Eleven neutrons in the 0k17/2 shell with a quadrupole force: bounds on the ground state

Eleven neutrons occupy one j = 17/2 orbit, a finite basis of 18 states. In MeV,
H = −n₀ − 0.89 n₂ − 0.65 n₄ − 0.32 n₆ + 0.04 n₈ + 0.35 n₁₀ + 0.5 n₁₂ + 0.37 n₁₄ − 0.21 n₁₆,
where n_J counts the pairs of angular momentum J = 0, 2, …, 16. The pair energies are those of a pure quadrupole–quadrupole attraction, rounded. Bound E, the lowest of the 1,117 levels with any total spin I.

Bounds are rounded outwards (lower ones down, upper ones up), and the certificate's collected terms down. Gaps and percentages come from the printed numbers.

⟨H⟩ depends only on the mean n_J ≥ 0, so minimizing it under any conditions that every state obeys bounds E from below. There are 11·10/2 = 55 pairs, so E ≥ 55·(−1) = −55. That minimum has n₀ = 55.

The square of the rank-k multipole operator (k = 1, …, 17) can't be negative. Recoupled into pairs, it is G_k = 11 + 2 Σ R_k(J) n_J ≥ 0, with R_k(J) = −18{17/2 17/2 J; 17/2 17/2 k} (a 6j symbol). The seven holes form pairs too. In a channel of w = 2J + 1 states, reordering the operators counts h_J = n_J + w(1 − 2·11/18) ≥ 0 of them, so n₀ ≥ 2/9, n₂ ≥ 10/9, n₄ ≥ 2, n₆ ≥ 26/9, n₈ ≥ 34/9, n₁₀ ≥ 14/3, n₁₂ ≥ 50/9, n₁₄ ≥ 58/9 and n₁₆ ≥ 22/3. With v particles unpaired (the seniority), the quasi-spin Casimir gives n₀ = (11 − v)(9 − v)/36. The levels divide into 1 with v = 1, 35 with v = 3, 289 with v = 5 and 792 with v = 7, so n₀ ≤ 20/9.

Of these 27 inequalities the minimum violates 18. Each step imposes the violated one that raises the bound most. Only the closest runners-up are named, and bounds come from the unrounded minima.
1. G₁₇ ≈ 11 − 2 n₀ − 1.4316 n₂ − 0.6507 n₄ − 0.1839 n₆ − 0.0311 n₈ − 0.003 n₁₀ − 0.0001 n₁₂ − 3×10⁻⁶ n₁₄ − 2×10⁻⁸ n₁₆ is −99 there. Imposing G₁₇ ≥ 0 gives E ≥ −18.99, at n₄ ≈ 16.90 and n₁₆ ≈ 38.10. In its place, G₃ (which was −99) would give −25.74, G₁ (which was −99) would give −31.79 and G₅ (which was −99) would give −41.59.
2. G₄ = 11 + (14212 n₀ + 9229 n₂ + 763 n₄ − 5474 n₆ − 5126 n₈ + 935 n₁₀ + 5489 n₁₂ + 440 n₁₄ − 6256 n₁₆)/7106 is −20.7 there. Imposing G₄ ≥ 0 gives E ≥ −10.09, at n₄ ≈ 16.90, n₁₂ ≈ 12.54 and n₁₆ ≈ 25.56. In its place, G₆ (which was −30) would give −15.02, n₁₂ ≥ 50/9 would give −15.05 and n₁₄ ≥ 58/9 would give −15.26.
3. G₆ ≈ 11 + 2 n₀ + 0.6347 n₂ − 0.7703 n₄ − 0.4437 n₆ + 0.6201 n₈ + 0.2212 n₁₀ − 0.6705 n₁₂ + 0.518 n₁₄ − 0.7248 n₁₆ is −29.0 there. Imposing G₆ ≥ 0 gives E ≥ −5.85, at n₄ ≈ 16.81, n₈ ≈ 1.92, n₁₄ ≈ 21.77 and n₁₆ ≈ 14.50. In its place, G₃ (which was −11) would give −8.86.
4. G₈ = 11 + (74290 n₀ − 3335 n₂ − 26795 n₄ + 23035 n₆ − 2291 n₈ − 14603 n₁₀ + 21553 n₁₂ − 23888 n₁₄ − 8636 n₁₆)/37145 is −18.6 there. Imposing G₈ ≥ 0 gives E ≥ −5.38, at n₄ ≈ 15.99, n₈ ≈ 18.70, n₁₀ ≈ 4.20, n₁₂ ≈ 8.72 and n₁₆ ≈ 7.40. In its place, n₁₂ ≥ 50/9 would give −5.56.
5. G₁ = 11 − (646 n₀ + 622 n₂ + 566 n₄ + 478 n₆ + 358 n₈ + 206 n₁₀ + 22 n₁₂ − 194 n₁₄ − 442 n₁₆)/323 is −30.9 there. Imposing G₁ ≥ 0 gives E ≥ −5.32, at n₂ ≈ 4.70, n₄ ≈ 6.07, n₈ ≈ 9.04, n₁₀ ≈ 10.88, n₁₂ ≈ 5.28 and n₁₆ ≈ 19.02. In its place, n₁₄ ≥ 58/9 would give −5.33.
6. Imposing n₆ ≥ 26/9 gives E ≥ −5.30, at n₂ ≈ 5.17, n₄ ≈ 4.42, n₆ = 26/9, n₈ ≈ 4.71, n₁₀ ≈ 15.57, n₁₂ ≈ 3.01 and n₁₆ ≈ 19.24. In its place, n₁₄ ≥ 58/9 would give −5.32.
7. G₅ ≈ 11 − 2 n₀ − 0.983 n₂ + 0.4206 n₄ + 0.8345 n₆ + 0.0042 n₈ − 0.7209 n₁₀ − 0.0181 n₁₂ + 0.707 n₁₄ − 0.9303 n₁₆ is −19.0 there. Imposing G₅ ≥ 0 gives E ≥ −5.29, at n₂ ≈ 3.59, n₄ ≈ 7.78, n₆ = 26/9, n₈ ≈ 7.98, n₁₀ ≈ 4.28, n₁₂ ≈ 5.81, n₁₄ ≈ 6.77 and n₁₆ ≈ 15.89. In its place, n₁₄ ≥ 58/9 would give −5.29.
8. G₃ = 11 − (9044 n₀ + 7091 n₂ + 3241 n₄ − 994 n₆ − 3766 n₈ − 3595 n₁₀ − 329 n₁₂ + 3640 n₁₄ + 1904 n₁₆)/4522 is −1.24 there. Imposing G₃ ≥ 0 gives E ≥ −5.03, at n₂ ≈ 4.94, n₄ ≈ 4.24, n₆ ≈ 4.52, n₈ ≈ 10.70, n₁₂ ≈ 9.44, n₁₄ ≈ 4.95 and n₁₆ ≈ 16.20. In its place, n₀ ≥ 2/9 would give −5.29.
9. Imposing n₁₄ ≥ 58/9 gives E ≥ −4.74, at n₀ ≈ 1.26, n₂ ≈ 4.14, n₆ ≈ 13.82, n₈ ≈ 0.0751, n₁₀ ≈ 7.96, n₁₂ ≈ 5.53, n₁₄ = 58/9 and n₁₆ ≈ 15.78. In its place, n₁₀ ≥ 14/3 would give −4.87.
10. Imposing n₈ ≥ 34/9 gives E ≥ −4.72, at n₀ ≈ 2.70, n₄ ≈ 5.92, n₆ ≈ 8.09, n₈ = 34/9, n₁₀ ≈ 6.43, n₁₂ ≈ 5.88, n₁₄ = 58/9 and n₁₆ ≈ 15.76. In its place, G₉ (which was −6.1) would give −4.73.
11. G₉ = 11 − (222870 n₀ − 47265 n₂ − 38985 n₄ + 72885 n₆ − 66921 n₈ + 48371 n₁₀ − 43813 n₁₂ + 78416 n₁₄ + 11084 n₁₆)/111435 is −1.9 there. Imposing G₉ ≥ 0 gives E ≥ −4.72, at n₀ ≈ 1.773, n₂ ≈ 1.778, n₄ ≈ 4.682, n₆ ≈ 8.517, n₈ = 34/9, n₁₀ ≈ 6.369, n₁₂ ≈ 5.905, n₁₄ = 58/9 and n₁₆ ≈ 15.755. In its place, n₂ ≥ 10/9 would give −4.72.
Now all 27 hold, and G₁₇, G₈ and n₆ ≥ 26/9 are no longer tight. For a certificate, subtract the conditions with rounded multipliers, collect terms, and give all 55 pairs the lowest coefficient:
H ≥ H − 0.4199 G₄ − 0.04867 G₆ − 0.3098 G₁ − 0.2046 G₅ − 0.5494 G₃ − 0.2383 h₁₄ − 0.004335 h₈ − 0.001021 G₉
≥ −15.3153 + 0.1925 n₀ + 0.1925 n₂ + 0.1926 n₄ + 0.1926 n₆ + 0.1927 n₈ + 0.1927 n₁₀ + 0.1927 n₁₂ + 0.1927 n₁₄ + 0.1927 n₁₆
≥ −15.3153 + 55·0.1925 ≥ −4.73. The unrounded certificate, which isn't printed, proves the stronger −4.72.
Leaving out one group at a time, the linear program falls to −15.85 without the odd-rank G_k, to −5.81 without the even-rank G_k and to −4.92 without the hole pairs, and can spare seniority.

Trial states in this sector bound E from above. The one of seniority 1, with n_J ≈ 2.22, 1.74, 3.13, 4.51, 5.90, 7.29, 8.68, 10.07, 11.46, gives E ≤ 1.21. The best vector in 1,117 determinants (80 ms), with n_J ≈ 0.34, 3.40, 3.96, 5.78, 6.10, 6.55, 6.66, 8.93, 13.29, gives E ≤ −1.40. The best vector's excess of 3.33 MeV over −4.73 comes from the certificate's terms (multiplier times value in the unrounded state), led by 0.4199·2.53 for G₄ (32%), 0.5494·1.42 for G₃ (23%), 0.2383·2.48 for h₁₄ (18%), 0.2046·2.60 for G₅ (16%) and 0.04867·3.97 for G₆ (6%).

For O of the form a†a†a† (T1) or a†a†a (T2), the three-body terms of O†O + OO† ≥ 0 cancel, which leaves 46 matrix conditions on the n_J, of size ≤ 9. Step 11 violates 31, above all T2 at rank 11/2. That one implies 17 n₀ + 13 n₂ + 5 n₄ + 11 n₆ + 24 n₈ + 5 n₁₀ − 4 n₁₂ + 86 n₁₄ − 73 n₁₆ ≥ 0, where step 11 has −327, and this cut alone gives −3.62. With all 46, a minimum (uncertified) has n_J ≈ 0.59, 3.03, 4.46, 5.73, 6.22, 6.26, 6.55, 8.72, 13.45.
conditions | E ≥ | gap | time
sum rules | −55.00 | 1168% | <1 ms
linear program | −4.72 | 72% | 4 ms
+ T1 | −2.95 | 34% | 30 ms
+ T2 | −1.91 | 11% | 60 ms
Gaps to the upper bound are shares of the 4.59 MeV of binding below 3.19, the mean energy of all states. So −1.91 ≤ E ≤ −1.40 MeV, with the lower bound from the T2 row, whose own certificate isn't printed.

At fixed I, Σ J(J + 1) n_J is fixed too, and each spin gets its own two lower bounds and upper bound. Here are eight of them.
I | levels | linear program | + T1, T2 | E ≤
1/2 | 8 | −4.72 | −1.90 | 0.45
3/2 | 16 | −4.71 | −1.89 | 0.00
5/2 | 24 | −4.69 | −1.88 | −0.04
7/2 | 31 | −4.66 | −1.85 | −0.52
9/2 | 38 | −4.62 | −1.82 | −0.49
11/2 | 43 | −4.58 | −1.78 | −1.40
13/2 | 49 | −4.53 | −1.74 | −1.31
15/2 | 52 | −4.48 | −1.68 | −1.20
The ground state lies at or below −1.40. Run on all 38 possible spins, listed or not, the linear program leaves I ≤ 53/2 for it, the least bound among the rest being −1.29 at I = 55/2. Adding T1 and T2 leaves I ≤ 21/2, the least bound among the rest being −1.37 at I = 23/2. The least of all the spins' bounds, at I = 1/2, sharpens the result to E ≥ −1.90 MeV.